Bounds from closed walks for the Hubbard model on the square lattice at n = 1

Spin-½ electrons move on an infinite two-dimensional lattice. The bond vectors, in the lattice basis, are (1,0), (0,1). Each site has four bonds.

  H = −Σ_bonds t T_ij + Σ_sites U d_i,

with T_ij = Σ_σ (c†_iσ c_jσ + h.c.), n_i = n_i↑ + n_i↓ and d_i = n_i↑ n_i↓. Here t = 1 and U = 10. There is n = 1 electron per site, and e is the ground-state energy per site. What do closed walks prove about e and ⟨d⟩?

Bounds are rounded outwards (lower ones down, upper ones up). Gaps come from the printed bounds, as does the percentage after “at least”, which is rounded down.

The Langer–Mattis bound. The lattice is bipartite, so averaging over particle–hole conjugation makes every ⟨n_iσ⟩ = ½. Then b_iσ = (2n_i,−σ − 1)c_iσ has {b, b†} = 1 and ⟨{c, b†}⟩ = 0, so c and b obey Pauli's principle as two orbitals would. Since d = (c†b + b†c)/4 + n_σ/2, H is quadratic in them apart from U/4 per site, and a level ε of the hopping matrix gives the block [[ε, 1.25], [1.25, 0]] for each spin. Filling the negative levels gives
  e ≥ 2.5 − avg √(ε² + 6.25),
where avg is the mean over that matrix's spectrum. The Fermi sea in a staggered magnetic field ±Δ has ⟨d_i⟩ = ¼ − m_i², m_i being its staggered shift of ⟨n_i↑⟩. With |U|m² ≥ 2Δm − Δ²/|U|,
  e ≤ 2.5 + Δ²/10 − avg √(ε² + Δ²).

The band is ε = −2 cos k₁ − 2 cos k₂. Let w count the walks of j steps to each site. Then Σw², averaged over the start, is M_2j = avg ε^2j.
  From the origin, by j:
    1: 1 on (−1,0), (0,−1), (0,1), (1,0). Σw² = 4.
    2: 4 on (0,0); 2 on (−1,−1), (−1,1), (1,−1), (1,1); 1 on (−2,0), (0,−2), (0,2), (2,0). Σw² = 36.
    3: 9 on (−1,0), (0,−1), (0,1), (1,0); 3 on (−2,−1), (−2,1), (−1,−2), (−1,2), (1,−2), (1,2), (2,−1), (2,1); 1 on (−3,0), (0,−3), (0,3), (3,0). Σw² = 400.
    4: 36 on (0,0); 24 on 4 sites; 16 on 4 sites; 6 on 4 sites; 4 on 8 sites; 1 on 4 sites. Σw² = 4900.
    5: 100 on 4 sites; 50 on 8 sites; 25 on 4 sites; 10 on 8 sites; 5 on 8 sites; 1 on 4 sites. Σw² = 63504.
    6: 400 on (0,0); 300 on 4 sites; 225 on 4 sites; 120 on 4 sites; 90 on 8 sites; 36 on 4 sites; 20 on 4 sites; 15 on 8 sites; 6 on 8 sites; 1 on 4 sites. Σw² = 853776.
So M_2 = 4, M_4 = 36, M_6 = 400, M_8 = 4900, M_10 = 63504 and M_12 = 853776.

In x = ε², the square root has negative even derivatives and positive odd ones. So Gauss's quadrature overestimates its mean, and Radau's, with an extra node at x = 0, underestimates it.
  One Gauss node, at M_2: e ≥ 2.5 − √(4 + 6.25) ≥ −0.7016.
  One Radau node, at M_4/M_2 = 9 with weight M_2²/M_4 = 4/9, and Δ = 4.6: 2.5 + 2.116 − (5/9) × 4.6 − (4/9)√(9 + 21.16) gives e ≤ −0.3803.
More nodes are zeros of the orthogonal polynomials P_(j+1) = εP_j − a_j P_(j−1), with a_j = 4, 5, 3.8, 409/95, 30095/7771, ≈4.1692. Numbers marked ≈ are rounded from exact fractions, which the later steps use. An equation with ≈ has rounded coefficients, and the nodes solve the exact one. Each sum is of weight × square root, and its bound is certified from unrounded values.
  Gauss, to M_6: 5x² − 64x + 76 = 0 at 1.32457 and 11.47543; 0.73643 × 2.75219 + 0.26357 × 4.21016 ≈ 3.13647, so e ≥ −0.6365.
  Radau, to M_8, Δ = 4.6: 19x² − 325x + 1025 = 0 at 4.17084 and 12.93443; 0.39903 × 4.60000 + 0.43056 × 5.03298 + 0.17041 × 5.83904 ≈ 4.99757, so e ≤ −0.3815.
  Gauss, to M_10: 409x³ − 8580x² + 42339x − 24076 = 0 at 0.65216, 6.55429 and 13.77155; 0.58063 × 2.62720 + 0.29846 × 3.57831 + 0.12091 × 4.47454 ≈ 3.13443, so e ≥ −0.6345.
  Radau, to M_12, Δ = 4.6: x³ − 25.147x² + 174.83x − 283.78 ≈ 0 at 2.33397, 8.48728 and 14.32596; 0.31625 × 4.60000 + 0.37786 × 4.84706 + 0.21649 × 5.44493 + 0.08940 × 5.95701 ≈ 4.99759, so e ≤ −0.3815.
Walks of 16, 24 or 32 steps give −0.6344 ≤ e ≤ −0.3815, in <0.1 s. By Radau's rule the lower formula is at most −0.6343.

Anderson's bound instead spreads one cell of H − μN over equivalent terms of an operator h on the sites 01 02 10 11 12 21, numbered from 1, and takes its lowest level over all particle numbers. Sites are named by position, so 10 is the site at (1,0). The best weights, at μ = 4.55, round to
  h = −0.18(T_12 + T_25)/2 − 1.02(T_14 + T_45)/2 − 0.8(T_34 + T_46)/2 + 1.72(d_1 + d_5)/2 + 0.23 d_2 + 0.44(d_3 + d_6)/2 + 7.61 d_4 − 0.71(n_1 + n_5)/2 − 0.04 n_2 − 0.07(n_3 + n_6)/2 − 3.73 n_4.
With 0, 1, 2, … electrons the lowest levels are about 0.00, −3.96, −4.74, −5.02, −5.14, −5.191, −5.197, −5.04, −4.84, −4.57, −4.14, −3.21, 0.90. The proved minimum gives e ≥ −5.1970 + 4.55 = −0.6470.
Below, U varies, and the best bounds' gap is relative to |upper bound|.
U | Langer–Mattis | cluster | upper bound | gap
2.5 | −1.1934 | −1.4704 | −1.0369 | 15%
5 | −0.9350 | −1.0975 | −0.6818 | 37%
10 | −0.6344 | −0.6470 | −0.3815 | 66%
20 | −0.3702 | −0.3082 | −0.1975 | 56%
40 | −0.1958 | −0.1414 | −0.0996 | 42%
The cluster is better at U = 20 and 40. At large U the two formulas tend to −8/|U| and −4/|U|.

At U = 10, a matrix-product state of bond dimension 120 on independent strips improves the upper bound to −0.3868, so at least 2% of the gap between the two 32-step bounds lies on the upper side. Thus −0.6344 ≤ e ≤ −0.3868. The lower bound comes from walks of 32 steps, by a separate certificate that is not shown. Since e is concave in U with slope ⟨d⟩, the chord to U = 40 gives ⟨d⟩ ≥ (−0.1414 + 0.3868)/30 ≥ 0.008, and that to U = 2.5 gives ⟨d⟩ ≤ (−0.3868 + 1.1934)/7.5 ≤ 0.108. Uncertified, the lower formula's slope is 0.043, and the best trial state has 0.033.